Covering a molecule with small reduced density matrices: 5 electrons in 5 orbitals of TiC⁻ at 1.96 Å

TiC⁻, with its nuclei 1.96 Å apart along z. We keep 5 electrons in 5 localized ROHF/def2-TZVP orbitals of the quartet, and freeze the other 24. Filled in the mean field: 1 = πx(Ti–C). Half filled: 2 = σ(Ti–C), 3 = πy(Ti–C), 4 = dxy(Ti). Empty: 5 = πx*(Ti–C).

H = Σ h_pq E_pq + ½ Σ (pq|rs)(E_pq E_rs − δ_qr E_ps), where E_pq = a_p†a_q + b_p†b_q, and a and b annihilate up and down electrons. Our bounds are for this finite model, defined by these rounded integrals, with h_pq = h_qp, (pq|rs) = (qp|rs) = (rs|pq) and all others zero. All energies are in millihartree.
h11 = −1567, h22 = −1682, h33 = −1598, h44 = −1498, h55 = −1492, h15 = 32
(11|11) = 396, (11|22) = 396, (11|33) = 382, (11|44) = 323, (11|55) = 372, (22|22) = 511, (22|33) = 430, (22|44) = 295, (22|55) = 363, (33|33) = 452, (33|44) = 282, (33|55) = 338, (44|44) = 692, (44|55) = 525, (55|55) = 508
(12|12) = 19, (13|13) = 17, (14|14) = 6, (15|15) = 107, (23|23) = 23, (24|24) = 4, (25|25) = 12, (34|34) = 3, (35|35) = 8, (45|45) = 20
(11|15) = −41, (22|15) = −69, (33|15) = −65, (44|15) = 141, (55|15) = 71
(12|25) = −9, (12|34) = 2, (13|35) = −8, (14|23) = 2, (14|45) = 10, (23|45) = 2, (24|35) = −1, (25|34) = 1

We want to raise a lower bound on the energy E of the lowest quartet by treating small clusters of orbitals exactly. Which clusters should they be, and how much does it matter that they agree where they overlap? The variational 2-RDM (two-electron reduced density matrix) lower bound, or bootstrap, is a semidefinite program. Its unknowns are the one- and two-body moments (expectation values), and it minimizes ⟨H⟩ under conditions that the true state meets. The moments that it finds, the minimizer, need not be those of any state. They can be taken real, and averaged over spin rotations and the changes of orbitals' signs that leave H unchanged. For an open shell, averaging over rotations makes the program smaller but the bound weaker. We start with the sum rules ⟨N⟩ = 5, ⟨E_pq N⟩ = 5⟨E_pq⟩ and ⟨S²⟩ = 15/4, and with ⟨O†O⟩ ≥ 0 for every O that removes two electrons (the P condition), adds two (Q) or moves one (G). At each step we try several further conditions, and keep the cheapest that gains at least nine tenths as much as the best.

For orbital 1, say, n1 = E11, m1 = 2 − n1, q1 = n1 − 1, S1 is its spin, and z1, s1 and d1 project on zero, single and double occupation. A configuration lists the number of electrons in each orbital. The upper bound comes from a trial state, here the lowest quartet eigenvector, at −4408.097. Its main configurations, with their weights rounded down, are 21110 89.0%, 11111 5.7%, 01112 5.1%. Numbers are computed in floating point unless they are called proved. Proved bounds are rounded outwards. Unproved energies and gains can be off by 1 in their last digit, as we round them so that they add up. Working uses the printed numbers, an expectation value given without working uses the unrounded moments, and a 0 may be a small number rounded.

Step 1. P, Q and G give −4422.413, which leaves a gap of 14.316. We show a few of the moments, rounded, in units of 10⁻³. We mostly pick ones that differ a lot from the trial state's, or that a test below depends on.
moment | meaning | trial state | minimizer
m1 | holes in πx(Ti–C) | 161 | 278
z1 | πx(Ti–C) empty | 52 | 97
q3n5 | excess electrons in πy(Ti–C) times electrons in πx*(Ti–C) | 0 | 135
S1·S2 | spin correlation of πx(Ti–C) and σ(Ti–C) | 13 | 57
E51 | an electron from πx(Ti–C) to πx*(Ti–C) | 120 | 101
E51² | a pair from πx(Ti–C) to πx*(Ti–C) | −429 | −572
E53² | a pair from πy(Ti–C) to πx*(Ti–C) | 0 | −18
Against the trial state, the minimizer changes the terms of H that move no electrons by +8.60. Among the others, it saves most on moving a pair from πx(Ti–C) to πx*(Ti–C) (−15.33), then an electron from πx(Ti–C) to πx*(Ti–C) (−6.59).

Erdahl's T1 condition is ⟨O†O + OO†⟩ ≥ 0 for any sum O of products of three annihilators. The three-body terms cancel. T2 is like T1, but for products of a creator followed by two annihilators. The negative eigenvalues of the whole T1 matrix, over spin orbitals, add up to −537 in those units, with most weight on products of the orbitals 125 (20%), 245 (13%), 135 (8%) and 133 (8%). Those of T2 add up to −1829, led by 5†15 (8%), 2†15 (6%), 5†25 (6%) and 1†12 (5%).

To find the numbered tests, we scan thousands of simple inequalities at the minimizer, and pick a few that it breaks, favouring short ones with a large estimated gain.

(1) An orbital that is empty or doubly occupied acts as a spin ½ (Anderson's pseudospin), which adding a pair flips. W = ¼[(n3 − 1)(n5 − 1) − (E35² + E53²)] is a product of the pseudospins of πy(Ti–C) and πx*(Ti–C). It is ¼ or −¾ if neither is singly occupied, and otherwise 0. So W ≤ ¼(1 − s3).
⟨¼(1 − s3) − W⟩ = ⟨¼ + ¼ q3 − ¼ s3 − ¼ q3n5 + ½ E53²⟩ = 250 + ¼(49) − ¼(950) − ¼(135) + ½(−18) = −18, which is impossible. The trial state gives 0.

(2) The spin of σ(Ti–C) can couple to πx(Ti–C) only while that holds one electron, and S1·S2 is −¾ in a singlet and ¼ in a triplet. So S1·S2 ≤ ¼ s1.
⟨¼ s1 − S1·S2⟩ = ¼(85) − 57 ≈ −36, which is impossible. The trial state gives 1.3.

We can ask that a few orbitals have a positive reduced density matrix, with only the electron numbers and spins that the other orbitals can complete. Its higher moments are new unknowns, shared with any other condition on those orbitals.
A condition's cost is its number of Lagrange multipliers: one for an equation or inequality, and r(r + 1)/2 for each spin block with r rows, which makes 1000 for P, Q and G. Its least eigenvalue is that of its matrix at the current minimizer, in the moments' units, with a row for each distinct product of operators. Its gain is the rise in the bound when we add it and solve again. A density matrix has a row for each allowed state. Higher moments are chosen to make the least eigenvalue as large as possible, even where kept conditions share them.
We rank the small sets of orbitals by an estimate of their gain, and try the leading ones and a few others.
condition | cost | least eigenvalue | gain
density matrix of {1,2} | 13 | −51 | 0.966
density matrix of {3,5} | 13 | −52 | 1.118
density matrix of {1,2,5} | 49 | −32 | 2.225
density matrix of {1,3,5} | 49 | −27 | 3.147
density matrix of {1,4,5} | 49 | −25 | 10.659
density matrix of {3,4,5} | 49 | −26 | 1.667
We keep the density matrix of {1,4,5}, and the gap falls to 3.657.

T2′ extends T2 by letting each of its two squares add its own single annihilators, on any of the same orbitals, to O. Braces limit O to some orbitals. Doublet or quartet limits O to that spin. Three-positivity is ⟨O†O⟩ ≥ 0 for every O with terms of degree one and three, with the three-body moments as new unknowns.
How much of that density matrix was needed? Each of these follows from it, and is tried in its place.
condition | cost | least eigenvalue | gain | part of its gain
T1 on {1,4,5} | 37 | −24 | 1.292 | 12%
density matrices of {1,4}, {1,5} and {4,5} | 39 | −50 | 2.432 | 23%
quartet T2 on {1,4,5} | 45 | 3.8 | 0.000 | 0%
T2′ on {1,4,5} | 606 | −55 | 5.472 | 51%
T1 on {1,4,5} plus T2′ on {1,4,5} | 643 | – | 5.663 | 53%
three-positivity on {1,4,5} | 1094 | −34 | 10.426 | 98%

Step 2. The unit is now 10⁻⁴.
moment | meaning | trial state | minimizer
m1n5 | holes in πx(Ti–C) times electrons in πx*(Ti–C) | 2641 | 3289
S1·S2 | spin correlation of πx(Ti–C) and σ(Ti–C) | 131 | 420
S1·S3 | spin correlation of πx(Ti–C) and πy(Ti–C) | 131 | 388
S3·S4 | spin correlation of πy(Ti–C) and dxy(Ti) | 2198 | 1264
E51² | a pair from πx(Ti–C) to πx*(Ti–C) | −4289 | −4768

(3) An odd number of electrons in πx(Ti–C), σ(Ti–C) and πx*(Ti–C) leaves a net spin. With Y = m1 − q2 − n5 and T = S1 − S2 + S5, Y + 2Tz is odd, so its square is at least 1, and averaging over rotations gives 3Y² + 4T² ≥ 3.
⟨Y²⟩ = ⟨1 + m1 + n5 + 2 z1 − s2 + 2 d5 − 2 m1q2 − 2 m1n5 + 2 q2n5⟩ = 10000 + 1979 + 1978 + 2(655) − 9999 + 2(655) − 2(−35) − 2(3289) + 2(−36) = −2
⟨T²⟩ = ⟨¾ s1 + ¾ s2 + ¾ s5 − 2 S1·S2 + 2 S1·S5 − 2 S2·S5⟩ = ¾(669) + ¾(9999) + ¾(668) − 2(420) + 2(−26) − 2(163) = 7284
⟨3Y² + 4T² − 3⟩ = 3(−2) + 4(7284) − 30000 = −870, which is impossible. The trial state gives 3195.

(4) The spin of πy(Ti–C) can couple to πx(Ti–C) only while that holds one electron. So S1·S3 ≤ ¼ s1.
⟨¼ s1 − S1·S3⟩ = ¼(669) − 388 ≈ −221, which is impossible. The trial state gives 13.2.

An independent density matrix keeps its higher moments to itself, which matters only if it has two or more orbitals in common with another.
condition | cost | least eigenvalue | gain if independent | gain
density matrix of {1,3} | 13 | −212 | – | 0.422
density matrix of {1,2,3} | 49 | −161 | – | 0.861
density matrix of {1,2,5} | 49 | −175 | 1.116 | 1.116
density matrix of {1,3,5} | 49 | −154 | 0.866 | 0.866
We keep the density matrix of {1,2,5}, and the gap falls to 2.541.

Step 3.
moment | meaning | trial state | minimizer
z1 | πx(Ti–C) empty | 516 | 608
S1·S3 | spin correlation of πx(Ti–C) and πy(Ti–C) | 131 | 385
S3·S5 | spin correlation of πy(Ti–C) and πx*(Ti–C) | −95 | 84
E51 | an electron from πx(Ti–C) to πx*(Ti–C) | 1201 | 1288
E51² | a pair from πx(Ti–C) to πx*(Ti–C) | −4289 | −4596

The negative eigenvalues of T1 add up to −2148, led by 135 (30%), 345 (8%), 134 (8%) and 233 (6%). Those of T2 add up to −8414, led by 1†13 (8%), 3†15 (8%), 5†35 (7%) and 2†15 (4%).

(5) W = S1·S4 − 2 S1·S3 vanishes unless πx(Ti–C) has an unpaired electron. If only orbital 4 has one too, W ≥ −¾, and if only 3 has, W ≥ −½. If both have, W is −¼ in the quartet and ¼ ± ½√7 in the doublets. So, rounding down, W ≥ −(9/8) s1.
⟨(9/8) s1 + S1·S4 − 2 S1·S3⟩ = (9/8)(701) + (−179) − 2(385) ≈ −160, which is impossible. The trial state gives 341.

condition | cost | least eigenvalue | gain if independent | gain
density matrix of {1,2,3} | 49 | −105 | 0.372 | 0.372
density matrix of {1,3,4} | 49 | −105 | 0.398 | 0.398
density matrix of {1,3,5} | 49 | −139 | 0.761 | 0.761
density matrix of {2,4,5} | 49 | 0 | 0.000 | 0.000
We keep the density matrix of {1,3,5}, and the gap falls to 1.780.

In one more step we solve with 5 conditions, but the one that we would keep narrows the gap by only 3%. We stop without it.

These three additions cost 147. Leaving out each addition in turn would lose 5.609, 1.011 and 0.761. For comparison, P, Q and G would leave 1.731 with the density matrices of all triples at a cost of 490, or 7.026 with all of T1 at a cost of 875, or 2.718 with all of T2′ at a cost of 10455.

For the member of the multiplet with Sz = S, which S₊ annihilates, instead of the average over rotations, P, Q and G alone would cost 2795 and leave an energy gap of 0.000.

For the conditions that we kept, the Lagrange multipliers write H as a constant plus terms with nonnegative expectation values (a sum-of-squares certificate, too long to print). Rounding them and the trial state, checking in exact arithmetic and rounding the result outwards proves −4409.878 ≤ E ≤ −4408.096.
Evaluating the certificate in the trial state shows where the remaining gap is, rounded so as to add up: 0.004 in P, 0.061 in Q, 1.483 in G, 0.123 in the density matrix of {1,4,5}, 0.050 in the density matrix of {1,2,5} and 0.059 in the density matrix of {1,3,5}.